26 free fermions in a floor plan of seven rectangles

· A B
C D E
F G ·

The lettered columns are 2, 3 and 1 wide, and the rows, from the top, 2, 2 and 2 high. Spinless fermions fill the lowest 26 levels λₙ of the continuum −∇² in their union, which has hard walls. Bound each level and the total energy. Do these levels obey Pólya's conjecture?

Bounds are rounded outwards (lower ones down, upper ones up), and the levels' ratios to Pólya's bound are rounded down. Gaps and percentages come from the printed bounds.

With area 30, the Li–Yau bound on the sum is 2π×26²/30 ≥ 141.5. Cutting the region into rectangles, and freeing each side that isn't entirely wall, lowers every level. A rectangle's levels are π² times the sum of (half-waves/length)² along x and y:

piece | size | hard on | levels/π²
ABDE | 4×4 | right, top | (1/8)² + (1/8)² = 1/32; (1/8)² + (3/8)² = 5/32; (3/8)² + (1/8)² = 5/32; (3/8)² + (3/8)² = 9/32; (1/8)² + (5/8)² = 13/32; (5/8)² + (1/8)² = 13/32; (3/8)² + (5/8)² = 17/32; (5/8)² + (3/8)² = 17/32; (1/8)² + (7/8)² = 25/32; (5/8)² + (5/8)² = 25/32; (7/8)² + (1/8)² = 25/32; (3/8)² + (7/8)² = 29/32; (7/8)² + (3/8)² = 29/32; (5/8)² + (7/8)² = 37/32; (7/8)² + (5/8)² = 37/32; too high: (1/8)² + (9/8)² = 41/32
C | 2×2 | left, top | (1/4)² + (1/4)² = 1/8; (1/4)² + (3/4)² = 5/8; (3/4)² + (1/4)² = 5/8; (3/4)² + (3/4)² = 9/8; too high: (1/4)² + (5/4)² = 13/8
FG | 5×2 | left, right, bottom | (1/5)² + (1/4)² = 41/400; (2/5)² + (1/4)² = 89/400; (3/5)² + (1/4)² = 169/400; (1/5)² + (3/4)² = 241/400; (4/5)² + (1/4)² = 281/400; (2/5)² + (3/4)² = 289/400; (3/5)² + (3/4)² = 369/400; 1 + (1/4)² = 17/16; too high: (4/5)² + (3/4)² = 481/400

Hard partitions raise every level:

piece | size | levels/π²
AB | 4×2 | (1/4)² + (1/2)² = 5/16; (1/2)² + (1/2)² = 1/2; (3/4)² + (1/2)² = 13/16; (1/4)² + 1 = 17/16; (1/2)² + 1 = 5/4; 1 + (1/2)² = 5/4; (3/4)² + 1 = 25/16; too high: (5/4)² + (1/2)² = 29/16
CDFG | 5×4 | (1/5)² + (1/4)² = 41/400; (2/5)² + (1/4)² = 89/400; (1/5)² + (1/2)² = 29/100; (2/5)² + (1/2)² = 41/100; (3/5)² + (1/4)² = 169/400; (1/5)² + (3/4)² = 241/400; (3/5)² + (1/2)² = 61/100; (4/5)² + (1/4)² = 281/400; (2/5)² + (3/4)² = 289/400; (4/5)² + (1/2)² = 89/100; (3/5)² + (3/4)² = 369/400; (1/5)² + 1 = 26/25; 1 + (1/4)² = 17/16; (2/5)² + 1 = 29/25; (4/5)² + (3/4)² = 481/400; 1 + (1/2)² = 5/4; (3/5)² + 1 = 34/25; (6/5)² + (1/4)² = 601/400; 1 + (3/4)² = 25/16; too high: (1/5)² + (5/4)² = 641/400
E | 1×2 | 1 + (1/2)² = 5/4; too high: 1 + 1 = 2

Crouzeix–Raviart levels μₙ on triangles of diameter at most h give 1/λₙ ≤ 1/μₙ + (0.1893h)² (Liu). This proves λ₃₃ ≥ 16.6, which lets the Lehmann–Goerisch method turn 32 piecewise polynomial Ritz functions into lower bounds. Level by level, there are four lower bounds and two upper ones:

n | ≥ cut | ≥ enclosing 6×6 box | ≥ Liu | ≥ Lehmann | ≤ Ritz | ≤ partitioned
1 | 0.30 | 0.54 | 0.76 | 0.76339 | 0.76340 | 1.02
2 | 1.01 | 1.37 | 1.41 | 1.41432 | 1.41433 | 2.20
3 | 1.23 | 1.37 | 2.17 | 2.18037 | 2.18038 | 2.87
4 | 1.54 | 2.19 | 2.66 | 2.67757 | 2.67758 | 3.09
5 | 1.54 | 2.74 | 3.02 | 3.03905 | 3.03906 | 4.05
6 | 2.19 | 2.74 | 3.76 | 3.77708 | 3.77709 | 4.17
7 | 2.77 | 3.56 | 4.10 | 4.12404 | 4.12405 | 4.94
8 | 4.00 | 3.56 | 4.89 | 4.92361 | 4.92362 | 5.95
9 | 4.00 | 4.66 | 5.20 | 5.23881 | 5.23882 | 6.03
10 | 4.16 | 4.66 | 5.71 | 5.75762 | 5.75764 | 6.94
11 | 5.24 | 4.93 | 6.31 | 6.35238 | 6.35240 | 7.14
12 | 5.24 | 5.48 | 6.73 | 6.77982 | 6.77983 | 8.02
13 | 5.94 | 5.48 | 7.20 | 7.26260 | 7.26262 | 8.79
14 | 6.16 | 6.85 | 7.52 | 7.57961 | 7.57963 | 9.11
15 | 6.16 | 6.85 | 8.02 | 8.09882 | 8.09884 | 10.27
16 | 6.93 | 7.12 | 8.77 | 8.85124 | 8.85126 | 10.49
17 | 7.13 | 7.12 | 9.03 | 9.11463 | 9.11465 | 10.49
18 | 7.71 | 7.95 | 9.92 | 10.03934 | 10.03941 | 11.45
19 | 7.71 | 7.95 | 10.14 | 10.24767 | 10.24772 | 11.87
20 | 7.71 | 8.77 | 10.83 | 10.95055 | 10.95062 | 12.34
21 | 8.94 | 9.32 | 10.87 | 10.99009 | 10.99017 | 12.34
22 | 8.94 | 9.32 | 11.34 | 11.47212 | 11.47221 | 12.34
23 | 9.10 | 10.14 | 11.63 | 11.77564 | 11.77573 | 12.34
24 | 10.48 | 10.14 | 12.19 | 12.33695 | 12.33703 | 13.43
25 | 11.10 | 10.96 | 12.49 | 12.65197 | 12.65217 | 14.83
26 | 11.41 | 10.96 | 13.98 | 14.18410 | 14.18467 | 15.43

Below, bracketing sums the cut and partitioned columns, and the finer Liu row and the last row sum theirs. The other rows are separate runs. Rows with a polynomial degree use Lehmann–Goerisch and Ritz, on meshes that are plain or graded towards the re-entrant corners. Liu's totals are compared with the last upper bound.

method | size | total ≥ | total ≤ | gap/upper | time
bracketing | 3 and 3 pieces | 148 | 222 | 33% | –
Liu, h = 0.56 | 670 edges | 167.5 | – | 13% | 90 ms
Liu, h = 0.14 | 11032 edges | 190.6 | – | 1.0% | 2.7 s
degree 2 | 207 functions | no bound, as Ritz value 32 is 17.80 | 198.7 | – | 20 ms
degree 3 | 484 functions | 190.0 | 193.1 | 1.6% | 70 ms
degree 3, graded | 688 functions | 191.2 | 193.0 | 0.93% | 0.1 s
degree 5, graded | 2546 functions | 192.5833 | 192.5850 | 0.00088% | 0.3 s

Pólya's λₙ ≥ 4πn/30 holds for all 26: in order, the levels are at least 1.82, 1.68, 1.73, 1.59, 1.45, 1.50, 1.40, 1.46, 1.38, 1.37, 1.37, 1.34, 1.33, 1.29, 1.28, 1.32, 1.27, 1.33, 1.28, 1.30, 1.24, 1.24, 1.22, 1.22, 1.20, 1.30 times as high. Summed, it would give 147.0, or 76% of the last upper bound.